The order of the low levels of LiHeH₂⁵⁺ (triangle with a long tail, R = 1.25 bohr)

Two electrons move in the continuum around fixed nuclei: H(1), H(2) and He form an equilateral triangle of side R, and Li is a distance 2R beyond He, on the line from the triangle's centre, where R = 1.25. In atomic units Ĥ = h₁ + h₂ + 1/r₁₂, with h = −∇²/2 − 1/r_H(1) − 1/r_H(2) − 2/r_He − 3/r_Li. Energies omit the nuclear repulsion, 1/1.25 + 2·2/1.25 + 6/2.5 + 2·3/3.637 ≈ 8.050. The point group is C2v, with H(1) at (0, 0.63, −1.84), H(2) at (0, −0.63, −1.84), He at (0, 0, −0.76) and Li at (0, 0, 1.74). Levels are numbered 1¹A₁, 2¹A₁, … in each sector. How much of their order can be proved?

Bounds are rounded outwards (lower ones down, upper ones up). Gaps come from the printed numbers.

The states of h below −1.29 are counted by the eigenvalues above 1 of its Birman–Schwinger kernel. Expanding that in 1540 Sturmians, with a bound on the rest, shows that eigenvalue number 23 is at most 0.992, so there are only 22: 10×a₁ + 5×b₂ + 5×b₁ + 2×a₂. Gaussian orbitals |i⟩ approximate those, and 4×a₁ + 3×b₂ + 2×b₁ more allow for correlation. Bounds on their residuals prove h ≥ Σ eᵢ|i⟩⟨i| − 1.29(1 − P), where P projects on all 31. These are the main ones used below, with their radius about the centre of charge, their mean inverse distance from each kind of centre (which shows where they sit) and their e:

orbital | √⟨r²⟩ | ⟨1/r_H(1)⟩ | ⟨1/r_He⟩ | ⟨1/r_Li⟩ | e
1a₁ | 1.80 | 0.28 | 0.41 | 3.00 | −5.880
2a₁ | 1.23 | 0.88 | 2.00 | 0.39 | −4.836
3a₁ | 1.83 | 0.95 | 0.88 | 0.45 | −3.210
1b₂ | 1.89 | 0.79 | 0.77 | 0.37 | −2.812
1b₁ | 1.8 | 0.50 | 0.69 | 0.48 | −2.655
4a₁ | 1.9 | 0.55 | 0.88 | 0.65 | −2.622
2b₂ | 2.2 | 0.44 | 0.46 | 0.71 | −2.407
2b₁ | 2.2 | 0.43 | 0.51 | 0.66 | −2.306

Without repulsion a configuration has its bare energy, the sum of its e. A state with an electron outside P is only known to lie above −5.880 − 1.29 = −7.170, a ceiling on every bound from these orbitals. Bazley's projection restores part of the repulsion: by Cauchy–Schwarz, 1/r₁₂ is at least the operator that is (Q r₁₂ Q)⁻¹ on a set Q of configurations and 0 elsewhere, so that replacement lowers every level. Here Q holds all 961 products, and the true Ĥ in the same space gives upper bounds (30 s). Each gap is relative to the level's distance below the one-electron ion at −5.857.

level | leading configuration (uncertified) | its bare energy | lower | upper | gap
1¹A₁ | 1a₁ 2a₁ 95% | −5.880 − 4.836 = −10.716 | −10.355 | −10.311 | 0.99%
1³A₁ | 1a₁ 2a₁ over 99% | −5.880 − 4.836 = −10.716 | −10.336 | −10.300 | 0.81%
2¹A₁ | (1a₁)² 91% | −5.880 − 5.880 = −11.760 | −10.176 | −9.976 | 4.9%
2³A₁ | 1a₁ 3a₁ 95% | −5.880 − 3.210 = −9.090 | −8.718 | −8.679 | 1.4%
3¹A₁ | 1a₁ 3a₁ 92% | −5.880 − 3.210 = −9.090 | −8.705 | −8.661 | 1.6%
4¹A₁ | (2a₁)² 95% | −4.836 − 4.836 = −9.672 | −8.592 | −8.496 | 3.6%
1³B₂ | 1a₁ 1b₂ 96% | −5.880 − 2.812 = −8.692 | −8.351 | −8.318 | 1.3%
1¹B₂ | 1a₁ 1b₂ 96% | −5.880 − 2.812 = −8.692 | −8.350 | −8.317 | 1.3%
1³B₁ | 1a₁ 1b₁ 90% | −5.880 − 2.655 = −8.535 | −8.134 | −8.099 | 1.6%
1¹B₁ | 1a₁ 1b₁ 88% | −5.880 − 2.655 = −8.535 | −8.130 | −8.094 | 1.6%
3³A₁ | 1a₁ 4a₁ 90% | −5.880 − 2.622 = −8.502 | −7.994 | −7.953 | 2.0%
5¹A₁ | 1a₁ 4a₁ 80% | −5.880 − 2.622 = −8.502 | −7.944 | −7.882 | 3.1%
2³B₂ | 1a₁ 2b₂ 87% | −5.880 − 2.407 = −8.287 | −7.711 | −7.669 | 2.3%
2¹B₂ | 1a₁ 2b₂ 81% | −5.880 − 2.407 = −8.287 | −7.680 | −7.628 | 2.9%
2³B₁ | 1a₁ 2b₁ 82% | −5.880 − 2.306 = −8.186 | −7.622 | −7.580 | 2.4%
2¹B₁ | 1a₁ 2b₁ 74% | −5.880 − 2.306 = −8.186 | −7.585 | −7.532 | 3.2%

The same calculation puts every other level at −7.479 or above, so exactly 9·1 + 7·3 = 30 states lie lower, counting each level's spin and spatial degeneracy. The proved order is {1¹A₁, 1³A₁} < 2¹A₁ < {2³A₁, 3¹A₁} < 4¹A₁ < {1³B₂, 1¹B₂} < {1³B₁, 1¹B₁} < 3³A₁ < 5¹A₁ < {2³B₂, 2¹B₂} < {2³B₁, 2¹B₁}, with overlapping enclosures in braces. Repulsion puts 1³A₁ below 2¹A₁, although 1a₁ 2a₁ starts 1.044 above (1a₁)².

Separate Temple–Lehmann bounds with correlated Gaussians narrow 1¹A₁ to [−10.312569, −10.312020], 1³A₁ to [−10.3009758, −10.3009494] and 1³B₂ to [−8.319685, −8.319403]. That sharpens the order to 1¹A₁ < 1³A₁ < 2¹A₁ < {2³A₁, 3¹A₁} < 4¹A₁ < {1¹B₂, 1³B₂} < {1³B₁, 1¹B₁} < 3³A₁ < 5¹A₁ < {2³B₂, 2¹B₂} < {2³B₁, 2¹B₁}.

Where one configuration makes up at least half of both a triplet and a singlet of the same symmetry, the best of these enclosures test Hund's rule. The means are those of the pure configuration in each spin:

configuration | levels | ⟨r₁₂⟩ | ⟨1/r₁₂⟩ | singlet − triplet | lower level
1a₁ 2a₁ | 1³A₁, 1¹A₁ | 2.74, 2.73 | 0.386, 0.394 | [−0.0116196, −0.0110442] | singlet
1a₁ 3a₁ | 2³A₁, 3¹A₁ | 2.99, 2.96 | 0.411, 0.450 | [−0.026, 0.057] | undecided
1a₁ 1b₂ | 1³B₂, 1¹B₂ | 3.04, 3.03 | 0.368, 0.376 | [−0.030597, 0.002685] | undecided
1a₁ 1b₁ | 1³B₁, 1¹B₁ | 2.55, 2.52 | 0.467, 0.497 | [−0.031, 0.040] | undecided
1a₁ 4a₁ | 3³A₁, 5¹A₁ | 2.44, 2.39 | 0.540, 0.642 | [0.009, 0.112] | triplet
1a₁ 2b₂ | 2³B₂, 2¹B₂ | 2.04, 1.95 | 0.641, 0.739 | [−0.011, 0.083] | undecided
1a₁ 2b₁ | 2³B₁, 2¹B₁ | 2.27, 2.19 | 0.593, 0.682 | [−0.005, 0.090] | undecided